An image state outside a metal in a pressing field

The image charge is 1, and its plane lies β = 1 behind the wall, so v = 0.25/(z + 1). In atomic units H = −½ d²/dz² + V on the continuum z > 0, with a hard wall at 0 and V = −v + 0.0005z. Enclose E, the second level.

Bounds are rounded outwards (lower ones down, upper ones up), and coefficients so as to lower each tangent and raise the parabola. Gaps and percentages come from the printed numbers.

Near 0, v ≈ 0.25 − 0.25z, and far out v ≈ 0.25/z − 0.25/z². Since V ≥ −0.25/z, the Coulomb level with one node, n = 2, gives E ≥ −0.25²/(2·2²) = −1/128. V is convex in 1/z, so it lies above its tangent at z = 13, 0.01172 − 0.3001/z. Hence E ≥ 0.01172 − 0.3001²/(2·2²) ≥ 0.00046. V is concave in z², so it lies below the parabola −0.00965 + 0.00002031z² that touches at z = 23. Its frequency is ω = √0.00004062, so E ≤ −0.00965 + 3.5ω ≤ 0.01266.

Some values, each from the unrounded v:
z | z·v | V | tangent | parabola
0.6 | 0.0938 | −0.156 | −0.488 | −0.00964
2 | 0.167 | −0.0823 | −0.138 | −0.00957
5 | 0.208 | −0.0392 | −0.0483 | −0.00914
10 | 0.227 | −0.0177 | −0.0183 | −0.00762
20 | 0.238 | −0.00190 | −0.00329 | −0.00153
30 | 0.242 | 0.00694 | 0.00172 | 0.00863
50 | 0.245 | 0.0201 | 0.00572 | 0.0411
100 | 0.248 | 0.0475 | 0.00872 | 0.193

Temple's E ≥ ⟨H⟩ − variance/(ρ − ⟨H⟩) needs a floor ρ under all but two levels. The tangent at z = 20, with n = 3, gives 0.01943 − 0.4268²/(2·3²) ≥ 0.00931. Counting nodes in a staircase below V gives ρ = 0.016.

Lehmann's and Ritz's bounds from z (1 + αz)exp(−αz), with a geometric sequence of α chosen afresh in each row. The moments (uncertified) are Ritz's, and the variance is that of the mixture with the highest Temple bound. Gaps are relative to the last ⟨v⟩.
functions | first α | ratio | ⟨z⟩ | ⟨v⟩ | variance | lower | upper | gap/⟨v⟩ | seconds, given the α
2 | 0.17 | 1.2 | 21.0 | 0.0161 | 4.7e-6 | 0.00525 | 0.00572 | 0.028 | 0.02
3 | 0.12 | 1.3 | 20.0 | 0.0167 | 5.0e-6 | 0.00525 | 0.00564 | 0.023 | 0.02
4 | 0.2 | 1.2 | 20.2 | 0.0166 | 7.1e-7 | 0.005575 | 0.005623 | 0.0029 | 0.03
6 | 0.2 | 1.3 | 20.0 | 0.0166 | 1.0e-7 | 0.0056042 | 0.0056130 | 5.3e-4 | 0.03
9 | 0.2 | 1.2 | 20.0 | 0.0166 | 4.8e-8 | 0.0056090 | 0.0056104 | 8.4e-5 | 0.03
13 | 0.06 | 1.3 | 20.0 | 0.0166 | 1.6e-9 | 0.005609945 | 0.005610033 | 5.3e-6 | 0.03
18 | 0.1 | 1.2 | 20.0 | 0.0166 | 6.5e-13 | 0.005610015496 | 0.005610015557 | 3.7e-9 | 0.05

So 0.005610015496 ≤ E ≤ 0.005610015557. Half of the variance comes from z < 1.5 with two functions, and from z < 35 with 18. Relative to ⟨v⟩, the earlier lower bounds fall short of the best upper one by 81% (Coulomb) and 31% (tangent).

Some low levels:
level | tangent | parabola | lower | upper
1 | −0.01925 | −0.0066 | −0.015308 | −0.015307
2 | 0.00046 | 0.01266 | 0.005610 | 0.005611
3 | 0.00931 | 0.02291 | 0.016363 | 0.016364
4 | 0.01554 | 0.03096 | 0.024530 | 0.024536